Bazley's bounds for two particles on a 3-sphere, with dipolar repulsion

Two spin-½ fermions on the surface of a 3-sphere in ℝ⁴ have H = −½(∇₁² + ∇₂²) + V, with V = 2/r³ along the chord r, for unit radius. E is the lowest level of symmetry ¹P°, whose states are functions of r times z₁ + z₂.

Bounds are rounded outwards (lower ones down, upper ones up). Gaps come from the printed numbers.

Write the state as f(r) times the free state with orbital momenta 0 and 1. On f, H = 3/2 + K + V, and means ⟨…⟩ have the weight r²(4 − r²)^(3/2) on [0, 2]. Here Krᵏ = ¼k(k + 6) rᵏ − k(k + 1) rᵏ⁻², so Kr² = −6 + 4r² and Kr⁴ = −20r² + 10r⁴. ⟨Krᵏ⟩ = 0 and ⟨r⟩ = μ = (128/35)/π ≈ 1.164105 give ⟨r²⟩ = 3/2, ⟨r³⟩ = (16/9)μ, ⟨r⁴⟩ = 3, ⟨r⁵⟩ = (128/33)μ, ⟨r⁶⟩ = 7, ⟨r⁷⟩ = (4096/429)μ, ⟨r⁸⟩ = 18, ⟨r⁹⟩ = (32768/1287)μ and ⟨r¹¹⟩ = (524288/7293)μ.

K has eigenfunctions f₀ = 1, f₁ = 1 − (2/3)r² and f₂ = 1 − (5/3)r² + (1/2)r⁴, at 0, 4 and 10, and ⟨f₁²⟩ = ⟨1 − (4/3)r² + (4/9)r⁴⟩ = 1 − 2 + 4/3 = 1/3 and ⟨f₂²⟩ = ⟨1 − (10/3)r² + (34/9)r⁴ − (5/3)r⁶ + (1/4)r⁸⟩ = 1 − 5 + 34/3 − 35/3 + 9/2 = 1/6. If P projects on the first n, Schwarz's inequality gives Bazley's V ≥ P(PV⁻¹P)⁻¹P. K plus this smaller operator is an n × n matrix with all other levels untouched, so its levels are lower bounds. V⁻¹ = r³/2 needs
⟨f₀|r³|f₀⟩ = ⟨r³⟩ = (16/9)μ
⟨f₀|r³|f₁⟩ = ⟨r³ − (2/3)r⁵⟩ = (16/9)μ − (256/99)μ = −(80/99)μ
⟨f₁|r³|f₁⟩ = ⟨r³ − (4/3)r⁵ + (4/9)r⁷⟩ = (16/9)μ − (512/99)μ + (16384/3861)μ = (3280/3861)μ
⟨f₀|r³|f₂⟩ = ⟨r³ − (5/3)r⁵ + (1/2)r⁷⟩ = (16/9)μ − (640/99)μ + (2048/429)μ = (112/1287)μ
⟨f₁|r³|f₂⟩ = ⟨r³ − (7/3)r⁵ + (29/18)r⁷ − (1/3)r⁹⟩ = (16/9)μ − (896/99)μ + (59392/3861)μ − (32768/3861)μ = −(112/297)μ
⟨f₂|r³|f₂⟩ = ⟨r³ − (10/3)r⁵ + (34/9)r⁷ − (5/3)r⁹ + (1/4)r¹¹⟩ = (16/9)μ − (1280/99)μ + (139264/3861)μ − (163840/3861)μ + (131072/7293)μ = (9968/21879)μ.
Normalized, V⁻¹ ≈ [[1.035, −0.8147, 0.1241], [−0.8147, 1.483, −0.9312], [0.1241, −0.9312, 1.591]], which is inverted before rounding.
n = 1 gives the level 2/((16/9)μ) ≈ 0.966 < 4, so E − 3/2 ≥ 0.966.
For n = 2, inverting and adding K gives [[1.703, 0.935], [0.935, 5.188]], with lowest eigenvalue 3.4455 − √(1.7425² + 0.935²) ≈ 1.468 < 10, so E − 3/2 ≥ 1.467.
For n = 3, inverting and adding K gives [[2.2816, 1.8043, 0.8781], [1.8043, 6.4925, 1.3181], [0.8781, 1.3181, 11.3315]], with lowest eigenvalue 1.600 < 18, so E − 3/2 ≥ 1.599.

Against the weight's r², ⟨r⁻³⟩ diverges, so first-order theory gives no upper bound. Here are the bounds on E − 3/2, with gaps relative to V's shift of this level, about 1.65.
n | lower | below the final upper bound
1 | 0.966 | 41%
2 | 1.467 | 11%
4 | 1.634 | 1.0%
8 | 1.65025 | 0.012%
16 | 1.650396 | 0.0029%
32 | 1.6504429 | 9.1×10⁻⁵%
Inner projections and Rayleigh–Ritz on 16 powers of r, odd ones included and the trial ones starting at r (0.10 s), give 1.650444296 ≤ E − 3/2 ≤ 1.650444394. Altogether 3.150444296 ≤ E ≤ 3.150444394.